The hyperfine ground state of a vacancy with 18 nuclei

A spin 1, S₁, has H = Σ A S₁·I (model values, MHz) with 3 × ¹⁴N (I = 1, A = 50), 3 × ¹⁴N (I = 1, A = 20), 3 × ¹⁴N (I = 1, A = 12), 3 × ¹⁴N (I = 1, A = 6), 3 × ¹¹B (I = 3/2, A = 3) and 3 × ¹¹B (I = 3/2, A = 2). Bound the lowest energy E₀.

Bounds are rounded outwards (lower ones down, upper ones up), term by term in the sums for δ. Errors come from the printed bounds.

E₀ is at least the sum of the minima of H's parts, and for spins a ≤ b a dot product lies between −a(b+1) and ab. Nucleus by nucleus, E₀ ≥ −3×50×1×(1 + 1) − 3×20×1×(1 + 1) − 3×12×1×(1 + 1) − 3×6×1×(1 + 1) − 3×3×1×(3/2 + 1) − 3×2×1×(3/2 + 1) = −565.5.

Call the groups' total spins S₂ to S₇. A star of bonds has no sign problem, so by Perron–Frobenius the ground state has each at its largest size, K = 3×1 = 3 for S₂, 3×1 = 3 for S₃, 3×1 = 3 for S₄, 3×1 = 3 for S₅, 3×3/2 = 9/2 for S₆ and 3×3/2 = 9/2 for S₇. Lieb–Mattis gives its total spin, S = |3 + 3 + 3 + 3 + 9/2 + 9/2 − 1| = 20. The collinear state gives E₀ ≤ −1×(50×3 + 20×3 + 12×3 + 6×3 + 3×9/2 + 2×9/2) = −286.5, and group by group E₀ ≥ −50×1×(3 + 1) − 20×1×(3 + 1) − 12×1×(3 + 1) − 6×1×(3 + 1) − 3×1×(9/2 + 1) − 2×1×(9/2 + 1) = −379.5.

Slice the couplings into nested layers, each with one coupling to a sum of spins S(…):
  30 S₁·S₂ ≥ −30×1×(3 + 1) = −120
  8 S₁·S(2,3) ≥ −8×1×(6 + 1) = −56
  6 S₁·S(2,3,4) ≥ −6×1×(9 + 1) = −60
  3 S₁·S(2,3,4,5) ≥ −3×1×(12 + 1) = −39
  S₁·S(2…6) ≥ −1×1×(33/2 + 1) = −17.5
  2 S₁·S(2…7) ≥ −2×1×(21 + 1) = −44
So E₀ ≥ −336.5.

Split S₁ into 2 spins 1/2, and minimize each alone. For spin 1/2 and A > 0 the ground state has every group up and the central spin down, mixed with single flip-flops. Its energy is −ΣAK/2 − δ, where the secular equation reads δ = Σ A²K/(2ΣAK + 2δ − A). Here 2ΣAK = 573 and A²K = 50²×3 = 7500, 20²×3 = 1200, 12²×3 = 432, 6²×3 = 108, 3²×9/2 = 40.5, 2²×9/2 = 18. The right side falls with δ, so upper and lower bounds alternate, starting from half the largest A:
  δ ≤ 25 gives δ ≥ 7500/573 + 1200/603 + 432/611 + 108/617 + 40.5/620 + 18/621 ≥ 13.08 + 1.99 + 0.7 + 0.17 + 0.06 + 0.02 = 16.02
  δ ≥ 16.02 gives δ ≤ 7500/555.04 + 1200/585.04 + 432/593.04 + 108/599.04 + 40.5/602.04 + 18/603.04 ≤ 13.52 + 2.06 + 0.73 + 0.19 + 0.07 + 0.03 = 16.6
  δ ≤ 16.6 gives δ ≥ 7500/556.2 + 1200/586.2 + 432/594.2 + 108/600.2 + 40.5/603.2 + 18/604.2 ≥ 13.484 + 2.047 + 0.727 + 0.179 + 0.067 + 0.029 = 16.533
  δ ≥ 16.533 gives δ ≤ 7500/556.066 + 1200/586.066 + 432/594.066 + 108/600.066 + 40.5/603.066 + 18/604.066 ≤ 13.488 + 2.048 + 0.728 + 0.18 + 0.068 + 0.03 = 16.542
So E₀ ≥ −2×(573/4 + 16.542) = −319.584.

From above, couple spins of sizes a and b to c (a ⊗ b → c), step by step. In a coupled state Sᵢ acts as gᵢS(X) (projection theorem), with g = 1 at first. Joining X to Y adds the energy G times the product S(X)·S(Y), where G = Σ A gᵢgⱼ over the bonds between them:
  Align S(2,3,4) to 9: g = 1/3.
  Align S(5,6,7) to 12: g = 1/4 for spin 3 and 3/8 for spin 9/2.
  S₁ with S(2,3,4), 1 ⊗ 9 → 8: product (72 − 2 − 90)/2 = −10, G = 50×(1/3) + 20×(1/3) + 12×(1/3) = 82/3, energy −820/3; g scales by (2 − 10)/72 = −1/9 and 10/9.
  S(1,2,3,4) with S(5,6,7), 8 ⊗ 12 → 20: product (420 − 72 − 156)/2 = 96, G = 6×(−1/9)×(1/4) + 3×(−1/9)×(3/8) + 2×(−1/9)×(3/8) = −0.375, energy −36.
So E₀ ≤ −820/3 − 36 = −928/3, with S = 20.

Diagonalizing 28 states certifies −318.90 ≤ E₀ ≤ −318.89 MHz. Measured from the upper end, and relative to the 32.39 that it gains below the collinear state, the errors are 761% for nuclei, 187% for groups, 54% for layers, 2.1% for δ and 30% for the coupled state. At total Sᶻ = 20, ⟨Sᶻ⟩ ≈ −0.887 for S₁, 2.909 for S₂, 2.985 for S₃, 2.995 for S₄, 2.999 for S₅, 4.500 for S₆ and 4.500 for S₇, which add up to it apart from rounding.